Is there a gap in the truncated ν = 1/3 Haldane pseudopotential on a thin cylinder?

Spinless fermions fill an infinite row of Landau orbitals, at any filling, with H = Σ(nᵢnᵢ₊₂ + κqᵢ†qᵢ), qᵢ = cᵢ₊₁cᵢ₊₂ − λcᵢcᵢ₊₃, κ = 2 and λ = 2/3. Each nᵢnᵢ₊₂ is shared equally by the two four-site terms that contain it. In occupation numbers H = Σhᵢ, where hᵢ acts on 4 consecutive sites as (26/9)P₁ + (1/2)P₂ + (5/2)P₃ + (25/18)P₄ + (35/9)P₅, with orthogonal projectors on
P₁: 3|0110⟩ − 2|1001⟩
P₂: the span of |0101⟩, |1010⟩
P₃: the span of |0111⟩, |1110⟩
P₄: the span of |1011⟩, |1101⟩
P₅: |1111⟩
Bound Δ, the infimum of the positive spectrum over all finite defects and domain walls between zero-energy states.

All bounds are rounded outwards (lower ones down, upper ones up), and the certificate's g − Σa is rounded down. The percentage width comes from the printed bounds, as does the percentage after “at least”, which is rounded down.

The moves conserve the count N(1). Up to period 3, the repeating pattern on which no term acts is 0.

Upper bounds. H maps a finite defect in such patterns only to other shapes and positions of it, and any positive level among these is at least Δ. A search of hundreds of defects for low levels gave these examples:
- …000 11 000… and …000 1001 000… form a closed class, which stays in place. On it 9H = [[18,−12], [−12,8]]. Here there is 1 zero mode, and the next level is 26/9.
- …000 1011 000…, …000 11001 000… and …000 100101 000… form a closed class, which stays in place. On it 9H = [[35,−12,0], [−12,26,−12], [0,−12,17]]. Here the lowest level is (26 − 3√41)/9 ≤ 0.7546.
- …000 1100011 000…, …000 10010011 000…, …000 11001001 000…, …000 10001101 000…, …000 10110001 000… and …000 100101001 000… form a closed class, which stays in place. On it 9H = [[36,−12,−12,0,0,0], [−12,34,0,−12,0,−12], [−12,0,34,0,−12,−12], [0,−12,0,35,0,0], [0,0,−12,0,35,0], [0,−12,−12,0,0,25]]. Here the lowest level is at most 0.581395, a root of 729x⁴ − 10530x³ + 50211x² − 88178x + 36280.

On 5 sites, h₁+h₂ splits the strings on which it acts into connected classes:
00101 (and 1 more with this spectrum): 1/2
00110 01001 (and 1 more with this spectrum): [[18,−12], [−12,8]]/9, eigenvalues 0, 26/9
00111 (and 1 more with this spectrum): 5/2
01010 (and 1 more with this spectrum): 1
01011 (and 1 more with this spectrum): 17/9
01101 10011 (and 1 more with this spectrum): [[61,−24], [−24,16]]/18, characteristic polynomial 162x² − 693x + 200, eigenvalues (77 − 3√481)/36, (77 + 3√481)/36
01110: 5
01111 (and 1 more with this spectrum): 115/18
10111 (and 1 more with this spectrum): 35/9
11011: 25/9
11111: 70/9

On 7 sites, h₁+h₂+h₃+h₄ has these lowest classes:
0000101 (and 3 more with this spectrum): 1/2
0001010 (and 2 more with this spectrum): 1
0001101 0010011 (and 1 more with this spectrum): [[61,−24], [−24,16]]/18, characteristic polynomial 162x² − 693x + 200, eigenvalues (77 − 3√481)/36, (77 + 3√481)/36
0010101 (and 1 more with this spectrum): 3/2
0010110 0011001 0100101 (and 1 more with this spectrum): [[70,−24,0], [−24,52,−24], [0,−24,25]]/18, characteristic polynomial 1458x³ − 11907x² + 24921x − 9070, eigenvalues 0.459, 2.72, 4.99
0011010 0100110 0101001 (and 1 more with this spectrum): [[35,−12,0], [−12,26,−12], [0,−12,17]]/9, characteristic polynomial (9x − 26)(81x² − 468x + 307), eigenvalues (26 − 3√41)/9, 26/9, (26 + 3√41)/9
0101101 0110011 1001011 (and 1 more with this spectrum): [[95,−24,0], [−24,52,−24], [0,−24,50]]/18, characteristic polynomial 1458x³ − 15957x² + 50121x − 40870, eigenvalues 1.27, 3.70, 5.98
0110101 1001101 1010011 (and 1 more with this spectrum): [[79,−24,0], [−24,77,−24], [0,−24,25]]/18, characteristic polynomial (18x − 61)(324x² − 2160x + 1511), eigenvalues (60 − √2089)/18, 61/18, (60 + √2089)/18

A short certificate, checked exactly, is M = 0.15{h₁,h₂} + 0.35{h₂,h₃} + 0.35{h₃,h₄} + 0.15{h₄,h₅} + 0.6{h₁,h₃} − 0.25{h₂,h₄} + 0.65{h₃,h₅} + 0.5{h₁,h₄} + 0.5{h₂,h₅} + {h₁,h₅} + ΣᵢΣ_P aᵢ(P) g(P) Pᵢ ≥ 0, where h = Σg(P) P:
projector | g | a₁, a₂, a₃, a₄, a₅ | g − Σa
P₁ | 26/9 | 0.55, 0.75, 0.01, 0.75, 0.57 | 0.258
P₂ | 1/2 | 0.01, −0.05, 0.33, −0.05, 0.01 | 0.25
P₃ | 5/2 | 1.9, −1.2, 0.8, −1.2, 1.95 | 0.25
P₄ | 25/18 | 0.2, 0.4, 0, 0.35, 0.18 | 0.258
P₅ | 35/9 | 4.2, −3.1, 1.4, −3.1, 4.23 | 0.258
The anticommutators have total weight 1 at each distance up to 4, as in H², and farther terms commute and have products ≥ 0. So the translates of M add up to at most H² − 0.25H, and Δ ≥ 0.25.

Lower bounds. Let εₘ be the least nonzero level of m consecutive terms with open ends. Terms more than 3 apart commute, so their products are ≥ 0, and ‖h‖ ≤ 35/9. Squaring the block and adding its translates, as Knabe did, then gives Δ ≥ (mεₘ − 3² × 35/9)/(m − 3), which no length below makes positive. More flexibly, a semidefinite program makes Σᵢⱼhᵢhⱼ/(m − |i − j|) − γΣhᵢ/m + Y⊗1 − 1⊗Y ≥ 0 on the block, where Y acts on the excited states of m − 1 terms, within each class of strings that they connect. Over all translates Y cancels and only distant products are missing, so H² ≥ γH and Δ ≥ γ.
m | largest matrix | εₘ ≥ | in the class of | unknowns in Y | γ | seconds
4 | 3 | 0.3112 | 0001101 | 58 | 0.291 | 0.3
5 | 6 | 0.2188 | 01100011 | 138 | 0.446 | 0.7
6 | 6 | 0.2188 | 001100011 | 327 | 0.548 | 2
7 | 10 | 0.2188 | 0001100011 | 760 | 0.548 | 3
8 | 10 | 0.2188 | 00001100011 | 1756 | 0.581394 | 9
9 | 20 | 0.2188 | 000001100011 | – | not run | 2

What mattered at m = 8. Each version of that inequality is limited by a worst block state (uncertified), whose products at distance 0, 1, … add up to about the best γ, in units of its energy. With Y = 0 it has 28, 18, ≈0, 4, 4, ≈0, 18, 28% of its energy on successive terms (averaged over degenerate states), whereas Y forces equal shares.
version | % of its energy in the leading parts of h | products by distance | γ
Y = 0 | P₄: 56, P₁: 44 | 2.051, −1.713, ≈0, −0.483, ≈0, ≈0, ≈0, ≈0 | none
no products beyond distance 3 | P₂: 58, P₁: 22, P₄: 20 | 1.198, −0.060, −0.182, −0.532 | 0.423
full | P₂: 64, P₁: 18, P₄: 18 | 1.099, 0.003, −0.198, −0.324, ≈0, 0.001, ≈0, ≈0 | 0.581394

So 0.581394 ≤ Δ ≤ 0.581395, a width of under 0.001% of the upper bound. The level ε₉ ≤ 0.2189, with 32, 16, ≈0, ≈0, 4, ≈0, ≈0, 16, 32% of its energy on successive terms (averaged over its degenerate states), lies at least 62% below Δ: the ends put it inside the bulk gap.